Barta bounds for the 4fφ level of ClLi¹⁹⁺ at R = 0.4

An electron in ℝ³ has H = −½Δ − 17/r_A − 3/r_B in atomic units, with A and B fixed 0.4 apart. With ξ = (r_A+r_B)/0.4 and η = (r_B−r_A)/0.4, 4fφ is ρ³e^(3iφ)f(ξ)g(η), in cylindrical ρ and φ, where f has no node and g has no node. We enclose its energy E without any integral.

Bounds are rounded outwards (lower ones down, upper ones up). Gaps come from the printed bounds.

The atomic ψ = ρ³e^(3iφ)exp(−(17/4)r_A) has Hψ/ψ = −289/32 − 3/r_B, which has no floor. With both cusps, ρ³e^(3iφ)exp(−(17/4)r_A − (3/4)r_B) has Hψ/ψ = −149/16 − (51/16)cos θ, where AB subtends θ at the electron, so −25/2 ≤ E ≤ −49/8.

For E = −(25/2)p², 2r_Ar_B(H−E) acts on fg as the sum of
X = −(ξ²−1)∂² − 8ξ∂ + p²(ξ²−1) − 8ξ and Y = −(1−η²)∂² + 8η∂ + p²(1−η²) − 5.6η.
X's lowest eigenvalue α and Y's lowest β grow with p and cancel at 4fφ, so α + β ≥ 0 at some p proves E ≥ −(25/2)p². By Barta's inequality they lie within the ranges of Xf/f and Yg/g for positive trial functions.

From below, take p = 0.988, t = (ξ−1)/(ξ+1) in [0,1), and f = (ξ+1)^(0.05) e^(−0.988ξ)h(t). Then Xf/f has the term (1.976×4.05 − 8)ξ ≥ 0.0028, and the rest is −0.2988 − 0.1525t − [t(1−t)²h″ + (4 − 5.852t − 2.1t²)h′]/h. Put h = exp(∫v dt) with v = 0.02. That makes the rest
−0.3788 − 0.0359t + 0.0428t² − 0.0004t³,
whose turning and end values are −0.3788 at t = 0, −0.3863 at 0.42 and −0.3723 at 1. Adding the ξ term's 0.0028, α ≥ −0.384.
Put g = exp(∫v dη) with v = 0.71 + 0.06η. Then Yg/g = 0.9761 − 5.6η − 0.9761η² − (1−η²)(0.5641 + 0.0852η + 0.0036η²) + 8η(0.71 + 0.06η)
= 0.4120 − 0.0052η + 0.0644η² + 0.0852η³ + 0.0036η⁴,
whose turning and end values are 0.4000 at η = −1, 0.4205 at −0.56, 0.4119 at 0.04 and 0.5600 at 1. So β ≥ 0.400, α + β ≥ 0.016, and E ≥ −(25/2)(0.988)² ≥ −12.202. Here and below, coefficients are shown rounded, but each step and value uses the exact ones.

From above, take p = 0.985, and f = (ξ+1)^(0.06) e^(−0.985ξ)h(t). Then Xf/f has the term (1.97×4.06 − 8)ξ ≤ −0.0018, and the rest is −0.3582 − 0.1836t − [t(1−t)²h″ + (4 − 5.82t − 2.12t²)h′]/h. Put h = exp(∫v dt) with v = 0.02. That makes the rest
−0.4382 − 0.0676t + 0.0432t² − 0.0004t³,
whose turning and end values are −0.4382 at t = 0, −0.4648 at 0.79 and −0.4630 at 1. Adding the ξ term's −0.0018, α ≤ −0.440.
Put g = exp(∫v dη) with v = 0.71 + 0.04η. Then Yg/g = 0.9702 − 5.6η − 0.9702η² − (1−η²)(0.5441 + 0.0568η + 0.0016η²) + 8η(0.71 + 0.04η)
= 0.4261 + 0.0232η − 0.1077η² + 0.0568η³ + 0.0016η⁴,
whose turning and end values are 0.2400 at η = −1, 0.4275 at 0.12 and 0.4000 at 1. So β ≤ 0.428, α + β ≤ −0.012, and E ≤ −(25/2)(0.985)² ≤ −12.127.

At p = 0.988, α's floor −0.384 becomes −0.45 without the coefficient 0.02. At p = 0.988, β's floor 0.400 becomes −5.12 without the coefficient 0.71 and −0.08 without the coefficient 0.06. Without (ξ+1)^(0.05), Xf/f would fall like −0.096ξ and give no bound.

Tuning p and the polynomials in the two exponents, of the listed degrees in t and η, gives these bounds on E. It starts from a fit to the finite-difference results below. The slack is how far the floors lie under α and β at the true p.
degrees | lower | upper | gap/(−E) | slack under α, β | time
0, 0 | −20.3 | −7.9 | 102% | 0.07, 6 | 3 ms
0, 1 | −12.51 | −12.03 | 3.9% | 0.07, 0.4 | 30 ms
1, 2 | −12.172 | −12.153 | 0.16% | 0.0005, 0.008 | 60 ms
1, 3 | −12.1661 | −12.1572 | 0.073% | 0.0005, 0.0006 | 60 ms
2, 4 | −12.165250 | −12.165188 | 0.00051% | 3×10⁻⁵, 3×10⁻⁶ | 70 ms
3, 6 | −12.1652215 | −12.1652206 | 7.4×10⁻⁶% | <10⁻⁶, <10⁻⁶ | 90 ms

Finite differences, uncertified, give E ≈ −12.1652 and α = −β ≈ −0.4210. At degree 2, the best Yg/g touches its floor at −1.00 (weight 0.08) and 0.26 (weight 0.92), the weights being the Lagrange multipliers of the search for the highest floor. As a distribution these have ⟨η⟩ = 0.16 and ⟨η²⟩ = 0.14, against the true 0.16 and 0.13.